A Delsarte–Yudin test of a Reed–Solomon code of length 5 and dimension 3 over GF(5) as a ground state of −r on S¹⁹

N = 125 classical particles lie on the unit sphere in ℝ²⁰, and r is the chord between two. The energy E sums −r over all 7750 pairs, and E₀ is its minimum. The candidate is the values of all polynomials of degree below 3 over GF(5) at 5 fixed points, with each symbol replaced by a vertex of a regular simplex in ℝ⁴ centred at 0 and the whole vector normalized.

Bounds are rounded outwards (lower ones down, upper ones up). Unlike other decimals, differences from a bound (also as percentages) use its printed value.

Words that differ in w places have the inner product 1 − (1/4)w. Any 3 symbols determine a word, so inclusion–exclusion counts its partners as 40 at w = 3, 40 at w = 4, 44 at w = 5.

With t = x·y = 1 − r²/2, a pair has f(t) = −(2 − 2t)^(1/2). The zonal polynomials of S¹⁹ are P₁ = t, P₂ = (20t² − 1)/19, P₃ = (22t³ − 3t)/19, P₄ = (176t⁴ − 44t² + 1)/133, P₅ = (208t⁵ − 80t³ + 5t)/133, … Decimals are calculated from unrounded values, and then rounded.
t | partners n | f | P₂ | P₃ | P₄ | P₅
−1/4 | 44 | −1.581139 | 1/76 | 13/608 | −17/2128 | −13/8512
0 | 40 | −1.414214 | −1/19 | 0 | 1/133 | 0
1/4 | 40 | −1.224745 | 1/76 | −13/608 | −17/2128 | 13/8512
So E/N = ½ Σ n f = −87.5642. The candidate's structure factors S_k = 1 + Σ n P_k are S₁ = 0, S₂ = 0, S₃ = 165/152, S₄ = 335/532, S₅ = 2115/2128, so it's a 2-design. Any configuration's S_k are sums of squares, and for h = Σ c_k P_k,
2E/N = 125c₀ − h(1) + Σ n (f − h) + Σ_(k≥1) c_k S_k.
A bound needs h ≤ f and c₁, c₂, … ≥ 0.

Interpolating f at its own −1/4, −1/4, 0, 0, 1/4, 1/4 gives Newton coefficients −1.581139, 0.6324555, 0.1409822, 0.06656274, 0.04867087, 0.04171094, and h = −1.404978 + 0.7203315 P₁ + 0.181857 P₂ + 0.09010656 P₃ + 0.04465974 P₄ + 0.02667094 P₅. It proves E₀/N ≥ −87.6405, and misses the candidate by (c₃S₃ + c₄S₄ + c₅S₅)/2 ≈ 0.076.

In an ideal 3-design, the 124 partners would have Σt = −1, Σt² = 21/4, Σt³ = −1. Gauss quadrature puts them at the roots of 416t² + 76t − 17, that is at −0.3132, 0.1305, with weights 38.72, 85.28. Let h touch f nearby. The divided differences of f at −1/3, −1/3, 1/7, 1/7 are
order 0: −1.632993, −1.632993, −1.309307, −1.309307
order 1: 0.6123724, 0.6797402, 0.7637626
order 2: 0.1414724, 0.176447
order 3: 0.07344681
Newton's products expand as
t + 1/3 = 1/3 + P₁
(t + 1/3)² = 29/180 + (2/3) P₁ + (19/20) P₂
(t + 1/3)²(t − 1/7) = 13/1260 + (211/1386) P₁ + (209/420) P₂ + (19/22) P₃
So h = −1.405318 + 0.7178686 P₁ + 0.1709473 P₂ + 0.06343134 P₃. The slack f − h = (t + 1/3)²(t − 1/7)² f⁽⁴⁾(ξ)/24 is nonnegative, like every derivative of f. Hence E₀/N ≥ (125c₀ − h(1))/2 ≈ (125 × (−1.405318) − (−0.453071))/2, and
−87.6059 ≤ E₀/N ≤ −87.5642.

These bounds differ by 0.0417, which is 9.1% of the 0.457 saved over random positions. Of the slack, 2.2% comes from t = −1/4, 4.9% from t = 0, 10.2% from t = 1/4 and 82.7% from S₃. The candidate is not a ground state: numerical descent reaches a verified E/N ≤ −87.6025, which is below the candidate's E/N by 0.0383, or 92% of the gap. So −87.6059 ≤ E₀/N ≤ −87.6025.

Lower degrees give −88.04 (degree 1, contacts at −0.008) and −87.72 (degree 2, contacts at −1, 0.035).